Free energy of a spin-3/2 Heisenberg cluster of six sites

Quantum spins a, b, c, d, e, f of size 3/2 have H = ΣJ S·S′ = a·b + a·f + c·d + d·e + 2 (b·c + b·e + c·f + e·f). With ħ and Boltzmann's constant 1, bound F = −T ln Z at T = 4.

Bounds are rounded outwards (lower ones down, upper ones up), and the gaps between them come from the printed numbers.

There are 4⁶ = 4096 states. With X = S(S + 1) = 15/4, the means mₙ of Hⁿ over them are m₁ = 0, m₂ = ΣJ²XX′/3 = (4×(15/4)² + 4×4×(15/4)²)/3 = 375/4 and, with no triangles, m₃ = −ΣJ³XX′/6 = −(4×(15/4)² + 4×8×(15/4)²)/6 = −675/8. Exact integer traces give the next ones as 918405/32, −329925/4, 1742844825/128, −4947672765/64.

Adding angular momenta, a·(b + f) ≥ −6, 2 c·(b + f) ≥ −12, 2 e·(b + f) ≥ −12 and d·(c + e) ≥ −6, so H ≥ −36. Parallel spins give the ceiling 27.

Z/4096 is the mean over the spectrum of φ(x) = exp(−(1/4)x), whose derivatives alternate in sign. A Gauss, Radau or Lobatto rule replaces the spectrum by a few weighted nodes with the same first K moments. It fixes none, one or both of those two ends as nodes, and the others are the roots of an orthogonal polynomial. By Hermite's remainder it overestimates Z if it has a node at −36, and otherwise underestimates it.
K = 2: Radau gives (125/1853) φ(−36) + 0.9325 φ(125/48) ≈ 546.6 + 0.5, so F ≥ −58.490.
   Radau gives (972/1097) φ(−125/36) + (125/1097) φ(27) ≈ 2.111 + 0.0001, so F ≤ −36.259.
K = 3: Lobatto gives 0.03180651 φ(−36) + 0.8970575 φ(−0.864646) + 0.07113596 φ(27) ≈ 257.7 + 1.1 + 8×10⁻⁵, so F ≥ −55.496.
   Gauss, from the roots of 20x² + 18x − 1875, gives 0.47679 φ(−10.143) + 0.5232 φ(9.243) ≈ 6.020 + 0.052, so F ≤ −40.485.
K = 4: Radau, from the roots of 311960x² − 1750356x − 23956875, gives 0.011930 φ(−36) + 0.62132 φ(−6.396) + 0.36675 φ(12.01) ≈ 96.67 + 3.07 + 0.02, so F ≥ −51.683.
   Radau, from the roots of 175880x² + 1681632x − 11199375, gives 0.28238 φ(−14.083) + 0.6850 φ(4.522) + 0.03257 φ(27) ≈ 9.547 + 0.221 + 4×10⁻⁵, so F ≤ −42.387.
K = 5: Lobatto, from the roots of x² + 3.250x − 69.13, gives 0.006355 φ(−36) + 0.41597 φ(−10.097) + 0.5542 φ(6.847) + 0.02349 φ(27) ≈ 51.50 + 5.19 + 0.10 + 3×10⁻⁵, so F ≥ −49.429.
   Gauss, from the roots of x³ + 2.457301x² − 303.9234x − 145.9970, gives 0.136366 φ(−18.4778) + 0.6909 φ(−0.4789) + 0.17277 φ(16.50) ≈ 13.833 + 0.779 + 0.003, so F ≤ −43.999.
K = 6: Radau, from the roots of x³ − 6.031x² − 256.3x + 505.9, gives 0.003217 φ(−36) + 0.23006 φ(−14.325) + 0.6491 φ(1.915) + 0.1176 φ(18.44) ≈ 26.07 + 8.26 + 0.40 + 0.001, so F ≥ −47.462.
   Radau, from the roots of x³ + 14.37436x² − 189.9815x − 904.8301, gives 0.07848508 φ(−21.29943) + 0.57993 φ(−3.9179) + 0.3267 φ(10.84) + 0.01485 φ(27) ≈ 16.1192 + 1.5444 + 0.0217 + 2×10⁻⁵, so F ≤ −44.762.

Twenty traces took 17 s. Gaps are relative to −T ln 4096 − F, which is 12.3 at the last row's midpoint, and some odd K are skipped.
K | F ≥ | F ≤ | gap
6 | −47.462 | −44.762 | 22%
7 | −46.444 | −45.221 | 9.9%
8 | −45.937 | −45.446 | 4.0%
9 | −45.715 | −45.539 | 1.4%
10 | −45.640 | −45.580 | 0.49%
12 | −45.6032 | −45.5980 | 0.042%
14 | −45.59986 | −45.59953 | 0.0027%
16 | −45.599645 | −45.599629 | 0.00013%
17 | −45.5996358 | −45.5996329 | 2.4×10⁻⁵%
For the lower bound at K = 6, the bond-by-bond floor −45 gives −50.183, and the floor −33.01 from a certified diagonalization gives −46.805.

The susceptibility has χT = tr M²e^(−H/T)/Z, with M = ΣSᶻ. The same rules bound that trace, on the spectrum weighted by M², and it is divided by the opposite bound on Z. The mean of M² over all states is ΣX/3 = 15/2, that of M²H is (2/9)ΣJXX′ = 75/2, and higher powers of H give 1875/2, 176895/16, 20223075/64, 155543365/32. With K = 12:
T | F ≥ | F ≤ | χT ≥ | χT ≤
16 | −136.091 | −136.090 | 5.561 | 5.562
8 | −72.732 | −72.731 | 4.230 | 4.231
4 | −45.604 | −45.598 | 2.647 | 2.655
2 | −36.97 | −36.49 | 1.07 | 1.99
1 | −35.94 | −33.31 | 0.03 | 22.53